Ising model on the pyrochlore lattice, with J₁, J₂, W₁, W₂ and h

The infinite pyrochlore lattice has sites (0,0,0), (1,1,0), (1,0,1), (0,1,1), repeated with periods (2,2,0), (2,0,2) and (0,2,2), with metric R² = x² + y² + z². Each site has a spin σ = ±1, and H = Σ J σᵢσⱼ + Σ W σᵢσⱼσₖ − Σ h σᵢ, counting each pair once, with couplings labelled by symmetry class. W₁ acts on every image of the equilateral triangle (0,0,0), (1,1,0), (1,0,1) (2 per site). W₂ acts on every image of the triangle (−1,−1,0), (0,0,0), (1,0,1) (6 per site).

class | R² | example | pairs per site
1 | 2 | (0,0,0) to (1,1,0) | 3
2 | 6 | (0,0,0) to (2,−1,1) | 6

Bound the ground-state energy per site, E₀, for (J₁, J₂, W₁, W₂, h) = (10, −3, −1, −1, 22), (3, 1, 1, −1, 8), (6, −3, 1, −1, 1), (−3, 1, −1, 1, 2) and (8, 3, −4, 1, 24).

With spatial averages M = ⟨σ⟩, C = ⟨σᵢσⱼ⟩ and T = ⟨σᵢσⱼσₖ⟩, the energy per site is E = 3J₁C₁ + 6J₂C₂ + 2W₁T₁ + 6W₂T₂ − hM. An inequality that holds in every state of a small cluster can be averaged over all the cluster's symmetry images. That makes it a linear constraint on these moments in any configuration, periodic or not. Below, a, b, c, … are the values on a cluster's sites, in order, and brackets give the classes of their pairs. Each step adds a constraint that the last optimum violates, and minimizes E again. The steps were picked from a wider search, with the final certificate known.

For (10, −3, −1, −1, 22), E = −22M + 30C₁ − 18C₂ − 2T₁ − 6T₂. Term by term, E ≥ −78 at the moments (M, C₁, C₂, T₁, T₂) = (1, −1, 1, 1, 1).
On the pair a (0,0,0), b (1,1,0) [in class 1], L₁ = ⟨(1−a)(1−b)⟩ = 1 − 2M + C₁ ≥ 0. It was −2 at the last optimum; now linear programming gives E ≥ −56 at (0, −1, 1, 1, 1).
On the triangle a (0,0,0), b (1,1,0), c (2,−1,1) [ab in class 1; ac, bc in 2], ⟨(a+b−c)²⟩ = 3 + 2C₁ − 4C₂ ≥ 1, as the sum is odd, so L₂ = 1 + C₁ − 2C₂ ≥ 0. It was −2; now E ≥ −38 at (0, −1, 0, 1, 1).
On (0,0,0), (1,1,0), (1,0,1) [all pairs in class 1], (a+b+c)² ≥ 1 gives L₃ = 1 + 3C₁ ≥ 0. It was −2; now E ≥ −94/3 at (1/3, −1/3, 1/3, 1, 1).
On (−1,−1,0), (0,0,0), (1,0,1) [ab, bc in 1; ac in 2; abc in T₂], L₄ = ⟨(1−a)(1−b)(1−c)⟩ = 1 − 3M + 2C₁ + C₂ − T₂ ≥ 0. It was −4/3; now E ≥ −70/3 at (1/3, −1/3, 1/3, 1, −1/3).
On (0,0,0), (1,1,0), (1,0,1) [all pairs in class 1; abc in T₁], L₅ = ⟨(1−a)(1−b)(1−c)⟩ = 1 − 3M + 3C₁ − T₁ ≥ 0. It was −2; now E ≥ −182/9 at (−1/9, −1/3, 1/3, 1/3, 1).
On (−1,−1,0), (0,0,0), (1,0,1) [ac in class 2; abc in T₂], ⟨(1−a)(1+b)(1+c) + (1+a)(1+b)(1−c)⟩ = 2 + 2M − 2C₂ − 2T₂, so L₆ = 1 + M − C₂ − T₂ ≥ 0. It was −4/9; now E ≥ −20 at (0, −1/3, 1/3, 0, 2/3).
On the tetrahedron a (−1,−1,0), b (0,0,0), c (1,0,1), d (0,1,1) [cd in 1; ac, ad in 2; abc, abd in T₂; bcd in T₁], ⟨(1−a)(1+b)(1+c)(1+d) + (1+a)(1+b)(1−c)(1−d)⟩ = 2 + 2M + 2C₁ − 4C₂ + 2T₁ − 4T₂, so L₇ = 1 + M + C₁ − 2C₂ + T₁ − 2T₂ ≥ 0. It was −4/3; now E ≥ −58/3 at (1/3, −1/3, 1/3, −1, −1/3).
On the regular tetrahedron a (0,0,0), b (1,1,0), c (1,0,1), d (0,1,1) [all pairs in class 1], ⟨(a+b+c+d−1)²⟩ = 5 − 8M + 12C₁ ≥ 1, so L₈ = 1 − 2M + 3C₁ ≥ 0. It was −2/3; now E ≥ −19 at (1/2, 0, 1/2, −1/2, 0).
The certificate is E + 19 = (9/2)L₁ + 6L₂ + 5L₅ + 3L₇ + (1/2)L₈, in which no term is negative. From above, a search of periodic cells suggests σ = −1 only at (0,0,0), (3,2,1), (1,3,2), (2,1,3), with periods (4,0,0), (0,4,0), (0,0,4) (16-site cell). Per cell 24 of 48 and 24 of 96 pairs are antiparallel, which matches the optimum, so E₀ = −19.
Relative to the ordering energy (a uniformly random configuration’s energy minus this one’s), 19, the gap went 311%, 195%, 100%, 65%, 23%, 6.4%, 5.3%, 1.8%, 0, and dropping one constraint reopens it to 32% (L₂), 16% (L₅), 5.3% (L₇) or 1.8% (L₈). Dropping just L₁ costs nothing. For general couplings the multipliers are (6W₁ + 3h − 6J₁ − 6J₂)/4 on L₁, 3W₂ − 3J₂ on L₂, −2W₁ − 3W₂ on L₅, −3W₂ on L₇ and (6J₁ + 6J₂ + 6W₁ + 12W₂ − h)/4 on L₈. Varying h alone, the proof holds for 16 ≤ h ≤ 24. Below 16 the structure is beaten by σ = −1 only where 2x + y ≡ 0, 3 mod 4 (8-site cell), with moments (0, −1/3, 1/3, 0, 0). Above 24 it is beaten by σ = +1 everywhere, with moments (1, 1, 1, 1, 1).

For (3, 1, 1, −1, 8), E = −8M + 9C₁ + 6C₂ + 2T₁ − 6T₂. With L₁ to L₈, E ≥ −79/7 at (−3/7, −1/3, −1, −1, 13/21).
On (2,2,0), (1,0,1), (3,1,2) [all pairs in class 2], (a+b+c)² ≥ 1 gives L₉ = 1 + 3C₂ ≥ 0. It was −2; now E ≥ −157/21 at (−1/21, −1/3, −1/3, −1, 1/7).
On the sites of L₅, L₁₀ = ⟨(1+a)(1+b)(1+c)⟩ = 1 + 3M + 3C₁ + T₁ ≥ 0. It was −8/7; now E ≥ −107/15 at (1/15, −1/15, −1/3, −1, 1/3).
On the regular tetrahedron a (0,0,0), b (1,1,0), c (1,0,1), d (0,1,1), add these lines, whose means follow the arrows:
  a + b + c + d → 4M
  2(ab + ac + ad + bc + bd + cd) → 12C₁
  3(abc + abd + acd + bcd) → 12T₁
Over 2⁴ states the least sum is −4, so L₁₁ = 1 + M + 3C₁ + 3T₁ ≥ 0. It was −32/15; now E ≥ −61/9 at (−1/9, −5/27, −1/3, −1/9, 17/27).
On the sites of L₇, ⟨(1−a)(1−b)(1−c)(1−d) + (1+a)(1−b)(1+c)(1+d)⟩ = 2 − 2M + 2C₁ + 4C₂ − 2T₁ − 4T₂, so L₁₂ = 1 − M + C₁ + 2C₂ − T₁ − 2T₂ ≥ 0. It was −8/9; now E ≥ −19/3 at (1/3, 5/9, −1/3, −1, 7/9).
On the sites of L₄, L₁₃ = ⟨(1+a)(1−b)(1+c)⟩ = 1 + M − 2C₁ + C₂ − T₂ ≥ 0. It was −8/9; now E ≥ −29/5 at (1/5, 1/5, −1/3, −3/5, 7/15).
The certificate is E + 29/5 = (14/5)L₄ + (11/10)L₁₁ + (13/10)L₁₂ + (3/5)L₁₃. Take σ = −1 only where 3x − z ≡ 0, 1, 7, 8 mod 10 (20-site cell). Per cell 24 of 60 and 80 of 120 pairs are antiparallel, which matches the optimum, so E₀ = −29/5.
Relative to the ordering energy, 29/5, the gap went 95%, 29%, 23%, 17%, 9.2%, 0, and dropping one constraint reopens it to 55% (L₄), 23% (L₁₁), 17% (L₁₂) or 9.2% (L₁₃). The simpler choice of σ = −1 only where y ≡ 0 mod 2 (4-site cell) has moments (0, −1/3, −1/3, 0, 0), so the certificate's nonzero term is L₁₃ = 4/3, and it lies (3/5)·(4/3) = 4/5 above the lower bound.

For (6, −3, 1, −1, 1), E = −M + 18C₁ − 18C₂ + 2T₁ − 6T₂. With L₁ to L₁₃, E ≥ −12 at (0, −1/3, 1/3, 0, 0).
The certificate is E + 12 = 6L₂ + (3/2)L₃ + L₅ + 3L₇ + (1/2)L₈. Take σ = −1 only where 2x + y ≡ 0, 3 mod 4 (8-site cell). Per cell 16 of 24 and 16 of 48 pairs are antiparallel, which matches the optimum, so E₀ = −12.
Relative to the ordering energy, 12, dropping one constraint reopens the gap to 67% (L₂), 5.6% (L₅) or 33% (L₇). Dropping just L₃ or L₈ costs nothing. As T₁ = −(1/2)L₃ − L₅ + (3/2)L₈, any configuration within ε of E₀ has −ε ≤ T₁ ≤ 3ε.

For (−3, 1, −1, 1, 2), E = −2M − 9C₁ + 6C₂ − 2T₁ + 6T₂. With L₁ to L₁₃, E ≥ −21 at (1, 1, −1/3, 1, −1).
On (0,0,0), (2,−1,1) [in class 2], L₁₄ = ⟨(1−a)(1−b)⟩ = 1 − 2M + C₂ ≥ 0. It was −4/3; now E ≥ −59/3 at (1/3, 1, −1/3, 1, −1).
On (−1,−1,0), (0,0,0), (1,0,1) [ab, bc in 1; ac in 2], (a−b+c)² ≥ 1 gives L₁₅ = 1 − 2C₁ + C₂ ≥ 0. It was −4/3; now E ≥ −41/3 at (1/3, 1/3, −1/3, 1, −1).
On the sites of L₄, L₁₆ = ⟨(1−a)(1+b)(1−c)⟩ = 1 − M − 2C₁ + C₂ + T₂ ≥ 0. It was −4/3; now E ≥ −11 at (−1, 1/3, −1/3, 1, −1).
On (0,0,0), (1,1,0), (1,0,1), add:
  a + b + c → 3M
  −(ab + ac + bc) → −3C₁
  −3abc → −3T₁
Over 2³ states the least sum is −3, so L₁₇ = 1 + M − C₁ − T₁ ≥ 0. It was −4/3; now E ≥ −79/9 at (−1/9, −1/9, −1/3, 1, −1).
On the sites of L₄, L₁₈ = ⟨(1+a)(1+b)(1+c)⟩ = 1 + 3M + 2C₁ + C₂ + T₂ ≥ 0. It was −8/9; now E ≥ −8 at (0, 0, −1/3, 1, −2/3).
On the sites of L₁₁, add:
  −(a + b + c + d) → −4M
  2(ab + ac + ad + bc + bd + cd) → 12C₁
  −3(abc + abd + acd + bcd) → −12T₁
Over 2⁴ states the least sum is −4, so L₁₉ = 1 − M + 3C₁ − 3T₁ ≥ 0. It was −2; now E ≥ −37/5 at (−1/5, 1/5, −1/3, 3/5, −7/15).
The certificate is E + 37/5 = (26/5)L₁₆ + (11/10)L₁₇ + (4/5)L₁₈ + (3/10)L₁₉. Take σ = +1 only where 3x − z ≡ 0, 1, 7, 8 mod 10 (20-site cell). Per cell 24 of 60 and 80 of 120 pairs are antiparallel, which matches the optimum, so E₀ = −37/5.
Relative to the ordering energy, 37/5, the gap went 184%, 166%, 85%, 49%, 19%, 8.1%, 0, and dropping one constraint reopens it to 76% (L₁₆), 22% (L₁₇), 16% (L₁₈) or 8.1% (L₁₉). The simpler choice of σ = +1 only at (0,0,0), (1,1,0), (1,0,1), (0,1,1), (2,3,1), (2,0,2), (1,3,2), with periods (4,0,0), (0,4,0), (0,0,4) (16-site cell) has moments (−1/8, 1/4, −1/4, 5/8, −3/8), so the certificate's nonzero term is L₁₈ = 1/2, and it lies (4/5)·(1/2) = 2/5 above the lower bound.

For (8, 3, −4, 1, 24), E = −24M + 24C₁ + 18C₂ − 8T₁ + 6T₂. With L₁ to L₁₉, E ≥ −96/5 at (1/5, −1/5, −1/3, −1/5, −13/15).
On the tetrahedron a (−1,−1,0), b (0,0,0), c (1,0,1), d (0,1,1) [ab, bc, bd, cd in 1; ac, ad in 2], ⟨(a+b+c+d−1)²⟩ = 5 − 8M + 8C₁ + 4C₂ ≥ 1, so L₂₀ = 1 − 2M + 2C₁ + C₂ ≥ 0. It was −2/15; now E ≥ −19 at (1/6, −1/6, −1/3, 0, −5/6).
On a (2,1,−1), b (1,2,−1), c (0,0,0), d (1,1,0), e (2,2,0), f (1,0,1), g (0,1,1), add:
  2d − (a + b + c + e + f + g) → −4M
  ab + ae + be + cf + cg + fg → 6C₁
  ac + af + bc + bg + ef + eg → 6C₂
  −(abe + cfg) → −2T₁
  acd + adf + bcd + bdg + def + deg → 6T₂
Over 2⁷ states the least sum is −4, so L₂₁ = 2 − 2M + 3C₁ + 3C₂ − T₁ + 3T₂ ≥ 0. It was −7/3; now E ≥ −44/3 at (1/3, 1/9, −1/3, 1/3, −1/9).
The certificate is E + 44/3 = 6L₅ + (11/3)L₉ + L₁₄ + 2L₂₁. Take σ = −1 only where z ≡ 0 mod 3 (12-site cell). Per cell 16 of 36 and 48 of 72 pairs are antiparallel, which matches the optimum, so E₀ = −44/3.
Relative to the ordering energy, 44/3, the gap went 31%, 30%, 0, and dropping one constraint reopens it to 30% (L₂₁). Dropping just L₅, L₉ or L₁₄ costs nothing. For general couplings the multipliers are (3J₁ + 6W₁)/2 on L₄, (−J₁ − 6W₁ − 4W₂)/2 on L₅, (12J₂ − 2J₁ − 10W₁ − 14W₂ − h)/6 on L₉, (2W₂ + h − 4J₁ − 2W₁)/2 on L₁₄ and (J₁ + 2W₁ + 4W₂)/2 on L₂₁. Varying h alone, the proof holds for 22 ≤ h ≤ 46. Below 22 the structure is beaten by σ = −1 only where y ≡ 0 mod 2 (4-site cell), with moments (0, −1/3, −1/3, 0, 0). Above 46 it is beaten by σ = −1 only where x − y − z ≡ 2 mod 4 (4-site cell), with moments (1/2, 0, 0, −1/2, −1/2).

The searches whose results were kept took 2 s.